Ising model on the square lattice, with J₁, J₂, J₃, J₅ and h

The infinite square lattice consists of the integer points (x, y), with metric R² = x² + y². Each site has a spin σ = ±1, and H = Σ J σᵢσⱼ − Σ h σᵢ, counting each pair once, with couplings labelled by symmetry class.

class | R² | example | pairs per site
1 | 1 | (0,0) to (1,0) | 2
2 | 2 | (0,0) to (1,1) | 2
3 | 4 | (0,0) to (2,0) | 2
5 | 8 | (0,0) to (2,2) | 2

Bound the ground-state energy per site, E₀, for (J₁, J₂, J₃, J₅, h) = (−10, 6, 11, 4, 36), (6, 4, 3, −3, 19), (4, −1, 1, 1, 13) and (3, 2, 1, 1, 17).

With spatial averages M = ⟨σ⟩ and C = ⟨σᵢσⱼ⟩, the energy per site is E = 2J₁C₁ + 2J₂C₂ + 2J₃C₃ + 2J₅C₅ − hM. An inequality that holds in every state of a small cluster can be averaged over all the cluster's symmetry images. That makes it a linear constraint on these moments in any configuration, periodic or not. Below, a, b, c, … are the values on a cluster's sites, in order, and brackets give the classes of their pairs. Each step adds a constraint that the last optimum violates, and minimizes E again. The steps were picked from a wider search, with the final certificate known.

For (−10, 6, 11, 4, 36), E = −36M − 20C₁ + 12C₂ + 22C₃ + 8C₅. Term by term, E ≥ −98 at the moments (M, C₁, C₂, C₃, C₅) = (1, 1, −1, −1, −1).
On the pair a (0,0), b (2,0) [in class 3], L₁ = ⟨(1−a)(1−b)⟩ = 1 − 2M + C₃ ≥ 0. It was −2 at the last optimum; now linear programming gives E ≥ −62 at (0, 1, −1, −1, −1).
On the right triangle a (0,0), b (1,0), c (0,1) [ab, ac in class 1; bc in 2], ⟨(b+c−a)²⟩ = 3 − 4C₁ + 2C₂ ≥ 1, as the sum is odd, so L₂ = 1 − 2C₁ + C₂ ≥ 0. It was −2; now E ≥ −42 at (0, 0, −1, −1, −1).
On (0,0), (2,0), (0,2) [ab, ac in 3; bc in 5], (a+b+c)² ≥ 1 gives L₃ = 1 + 2C₃ + C₅ ≥ 0. It was −2; now E ≥ −38 at (1/2, 0, −1, 0, −1).
On (0,0), (2,2) [in class 5], L₄ = ⟨(1−a)(1−b)⟩ = 1 − 2M + C₅ ≥ 0. It was −1; now E ≥ −34 at (1/3, 0, −1, −1/3, −1/3).
On (0,0), (1,1) [in class 2], L₅ = ⟨(1−a)(1−b)⟩ = 1 − 2M + C₂ ≥ 0. It was −2/3; now E ≥ −98/3 at (1/3, 1/3, −1/3, −1/3, −1/3).
On the square a (0,0), b (2,0), c (0,2), d (2,2) [ab, ac, bd, cd in 3; ad, bc in 5], ⟨(a+b+c+d−1)²⟩ = 5 − 8M + 8C₃ + 4C₅ ≥ 1, so L₆ = 1 − 2M + 2C₃ + C₅ ≥ 0. It was −2/3; now E ≥ −28 at (1/2, 1/2, 0, 0, 0).
On a (−1,0), b (0,0), c (1,0), d (0,1) [ab, bc, bd in 1; ad, cd in 2; ac in 3], ⟨(a−b+c+d−1)²⟩ = 5 − 4M − 6C₁ + 4C₂ + 2C₃ ≥ 1, so L₇ = 2 − 2M − 3C₁ + 2C₂ + C₃ ≥ 0. It was −1/2; now E ≥ −26 at (1/2, 1, 1, 0, 0).
On (0,0), (1,0), (2,0) [ab, bc in 1; ac in 3], (a−b+c)² ≥ 1 gives L₈ = 1 − 2C₁ + C₃ ≥ 0. It was −1; now E ≥ −25 at (1/2, 1/2, 1/4, 0, 0).
The certificate is E + 25 = 4L₁ + (5/2)L₄ + (11/2)L₆ + 6L₇ + L₈, in which no term is negative. From above, a search of periodic cells suggests σ = −1 only at (0,0), (3,0), (0,3), (3,3), with periods (4,0), (0,4) (16-site 4×4 cell). Per cell 8 of 32, 12 of 32, 16 of 32 and 16 of 32 pairs are antiparallel, which matches the optimum, so E₀ = −25.
Relative to the ordering energy (a uniformly random configuration’s energy minus this one’s), 25, the gap went 292%, 148%, 68%, 52%, 36%, 31%, 12%, 4.0%, 0, and dropping one constraint reopens it to 8.0% (L₁), 20% (L₄), 15% (L₆), 12% (L₇) or 4.0% (L₈). For general couplings the multipliers are (h − 2J₂ − 4J₅)/2 on L₁, (4J₅ + h − 2J₁ − 3J₂ − 4J₃)/4 on L₄, (2J₁ + 3J₂ + 4J₃ + 4J₅ − h)/4 on L₆, J₂ on L₇ and (−2J₁ − 3J₂)/2 on L₈. Varying h alone, the proof holds for 28 ≤ h ≤ 58. Above 58 the structure is beaten by σ = +1 everywhere, with moments (1, 1, 1, 1, 1).

For (6, 4, 3, −3, 19), E = −19M + 12C₁ + 8C₂ + 6C₃ − 6C₅. With L₁ to L₈, E ≥ −32 at (0, −1, −1, −1, 1).
On the sites of L₈, (a+b+c)² ≥ 1 gives L₉ = 1 + 2C₁ + C₃ ≥ 0. It was −2; now E ≥ −23 at (1, −1, 1, 1, 1).
On (0,0), (1,0) [in class 1], L₁₀ = ⟨(1−a)(1−b)⟩ = 1 − 2M + C₁ ≥ 0. It was −2; now E ≥ −21 at (1/3, −1/3, −1/3, −1/3, 1).
On the sites of L₇, ⟨(a+b+c+d−1)²⟩ = 5 − 8M + 6C₁ + 4C₂ + 2C₃ ≥ 1, so L₁₁ = 2 − 4M + 3C₁ + 2C₂ + C₃ ≥ 0. It was −4/3; now E ≥ −16 at (0, 0, −1/2, −1, 1).
On the square a (0,−1), b (−1,0), c (1,0), d (0,1) [ab, ac, bd, cd in 2; ad, bc in 3], ⟨(a+b+c+d−1)²⟩ = 5 − 8M + 8C₂ + 4C₃ ≥ 1, so L₁₂ = 1 − 2M + 2C₂ + C₃ ≥ 0. It was −1; now E ≥ −79/5 at (1/5, −1/5, 0, −3/5, 1).
On a (0,0), b (2,0), c (0,1), d (2,1), e (0,2), add these lines, whose means follow the arrows:
  −(a + b + c + d) → −4M
  2ce + ac + bd → 4C₁
  ab + cd → 2C₃
  −2be → −2C₅
  ad − bc → 0, in a further class 4, with R² = 5
Over 2⁵ states the least sum is −4, so L₁₃ = 2 − 2M + 2C₁ + C₃ − C₅ ≥ 0. It was −2/5; now E ≥ −31/2 at (1/2, 0, 0, 0, 1).
On a (0,0), b (1,0), c (2,0), d (0,1), e (1,1), f (2,1), g (0,2), k (1,2), add:
  −2(c + g) − 4(a + b + d + e + f + k) → −28M
  4(bc + dg) + 2(ab + ad + be + cf + de + ef + ek + gk) → 24C₁
  2(ae + bd + bf + dk + fk) + ce + eg → 12C₂
  2(bk + df) + ac + ag → 6C₃
  −8cg → −8C₅
  2(af + ak) − 2(bg + cd) → 0, in class 4
Over 2⁸ states the least sum is −18, so L₁₄ = 9 − 14M + 12C₁ + 6C₂ + 3C₃ − 4C₅ ≥ 0. It was −2; now E ≥ −55/4 at (1/4, 0, 0, −1/2, 1).
The certificate is E + 55/4 = (5/4)L₁ + (11/8)L₁₂ + (3/4)L₁₃ + (7/8)L₁₄ + (7/4)(1 − C₅). Take σ = −1 only at (0,0), (1,2), (0,3), with periods (2,2), (2,−2) (8-site 2√2×2√2 cell). Per cell 8 of 16, 8 of 16, 12 of 16 and 0 of 16 pairs are antiparallel, which matches the optimum, so E₀ = −55/4.
Relative to the ordering energy, 55/4, the gap went 133%, 67%, 53%, 16%, 15%, 13%, 0, and dropping one constraint reopens it to 4.5% (L₁), 6.9% (L₁₂), 1.1% (L₁₃) or 13% (L₁₄). The simpler choice of σ = −1 only where x − y ≡ 0, 1 mod 4 (4-site cell) has moments (0, 0, 0, −1, 1), so the certificate's nonzero term is L₁₄ = 2, and it lies (7/8)·2 = 7/4 above the lower bound.

For (4, −1, 1, 1, 13), E = −13M + 8C₁ − 2C₂ + 2C₃ + 2C₅. With L₁ to L₁₄, E ≥ −41/4 at (1/4, −1/2, 1, 0, −1/2).
On (0,0), (1,1), (2,2) [ab, bc in 2; ac in 5], (a−b+c)² ≥ 1 gives L₁₅ = 1 − 2C₂ + C₅ ≥ 0. It was −3/2; now E ≥ −35/4 at (1/4, −1/2, 1/4, 0, −1/2).
On a (0,0), b (1,0), c (2,0), d (0,1), e (1,1), f (2,1), g (0,2), k (1,2), l (2,2), add:
  −2e − 5(b + d + f + k) − 6(a + c + g + l) → −46M
  3(ab + ad + bc + cf + dg + fl + gk + kl) + be + de + ef + ek → 28C₁
  bd + bf + dk + fk − 3(ae + ce + eg + el) → −8C₂
  3(ac + ag + cl + gl) − 2(bk + df) → 8C₃
  3(al + cg) → 6C₅
Over 2⁹ states the least sum is −28, so L₁₆ = 14 − 23M + 14C₁ − 4C₂ + 4C₃ + 3C₅ ≥ 0. It was −5/4; now E ≥ −25/3 at (1/9, −7/9, 1/9, 5/9, −7/9).
On the square a (0,0), b (1,0), c (0,1), d (1,1) [ab, ac, bd, cd in 1; ad, bc in 2], ⟨(a+b+c+d−1)²⟩ = 5 − 8M + 8C₁ + 4C₂ ≥ 1, so L₁₇ = 1 − 2M + 2C₁ + C₂ ≥ 0. It was −2/3; now E ≥ −8 at (1/3, −1/3, 1/3, 1/6, −1/3).
The certificate is E + 8 = (1/4)L₄ + (1/4)L₁₅ + (1/2)L₁₆ + (1/2)L₁₇. Take σ = −1 only where 3x + 2y ≡ 0, 1, 5, 6 mod 12 (12-site cell). Per cell 16 of 24, 8 of 24, 10 of 24 and 16 of 24 pairs are antiparallel, which matches the optimum, so E₀ = −8.
Relative to the ordering energy, 8, the gap went 28%, 9.4%, 4.2%, 0, and dropping one constraint reopens it to 0.96% (L₄), 4.5% (L₁₅), 7.1% (L₁₆) or 4.2% (L₁₇). For general couplings the multipliers are (8J₂ + J₃ + 16J₅ + 2h − 8J₁)/12 on L₄, (2h − 2J₁ − 4J₂ − 14J₃ − 8J₅)/3 on L₁₀, (8J₁ − 8J₂ − 19J₃ + 8J₅ − 2h)/12 on L₁₅, J₃/2 on L₁₆ and (8J₁ + 4J₂ − 7J₃ + 8J₅ − 2h)/6 on L₁₇. Varying h alone, the proof holds for 13 ≤ h ≤ 29/2. Above 29/2 the structure is beaten by σ = −1 only where 3x + 2y ≡ 0, 1, 5, 6 mod 13 (13-site √13×√13 cell), with moments (5/13, −3/13, 5/13, 1/13, −3/13).

For (3, 2, 1, 1, 17), E = −17M + 6C₁ + 4C₂ + 2C₃ + 2C₅. With L₁ to L₁₇, E ≥ −17/2 at (1/2, 0, 0, 0, 0).
On the centred square a (0,−1), b (−1,0), c (0,0), d (1,0), e (0,1) [ac, bc, cd, ce in 1; ab, ad, be, de in 2; ae, bd in 3], ⟨(a+b+c+d+e−2)²⟩ = 9 − 20M + 8C₁ + 8C₂ + 4C₃ ≥ 1, so L₁₈ = 2 − 5M + 2C₁ + 2C₂ + C₃ ≥ 0. It was −1/2; now E ≥ −38/5 at (2/5, −1/5, 1/5, 0, −1/5).
On the sites of L₁₆, add:
  −2e − 5(b + d + f + k) − 9(a + c + g + l) → −58M
  3(ab + ad + bc + cf + dg + fl + gk + kl) + be + de + ef + ek → 28C₁
  bd + bf + dk + fk → 4C₂
  3(ac + ag + cl + gl) − 2(bk + df) → 8C₃
  3(al + cg) → 6C₅
Over 2⁹ states the least sum is −28, so L₁₉ = 14 − 29M + 14C₁ + 2C₂ + 4C₃ + 3C₅ ≥ 0. It was −3/5; now E ≥ −53/7 at (3/7, −1/7, 1/7, 1/7, −1/7).
The certificate is E + 53/7 = (13/7)L₄ + (8/7)L₁₀ + (2/7)L₁₇ + (38/21)L₁₈ + (1/21)L₁₉. Take σ = −1 only where 2x − y ≡ 0, 3 mod 7 (7-site cell). Per cell 8 of 14, 6 of 14, 6 of 14 and 8 of 14 pairs are antiparallel, which matches the optimum, so E₀ = −53/7.
Relative to the ordering energy, 53/7, the gap went 12%, 0.38%, 0, and dropping one constraint reopens it to 19% (L₄), 3.0% (L₁₀), 1.3% (L₁₇), 10% (L₁₈) or 0.38% (L₁₉). As C₂ = 1/7 + (2/7)L₄ − (2/7)L₁₀ + (3/7)L₁₇ + (8/21)L₁₈ − (2/21)L₁₉, any configuration within ε of E₀ has 1/7 − 2ε ≤ C₂ ≤ 1/7 + (3/2)ε.

The searches whose results were kept took 1 s.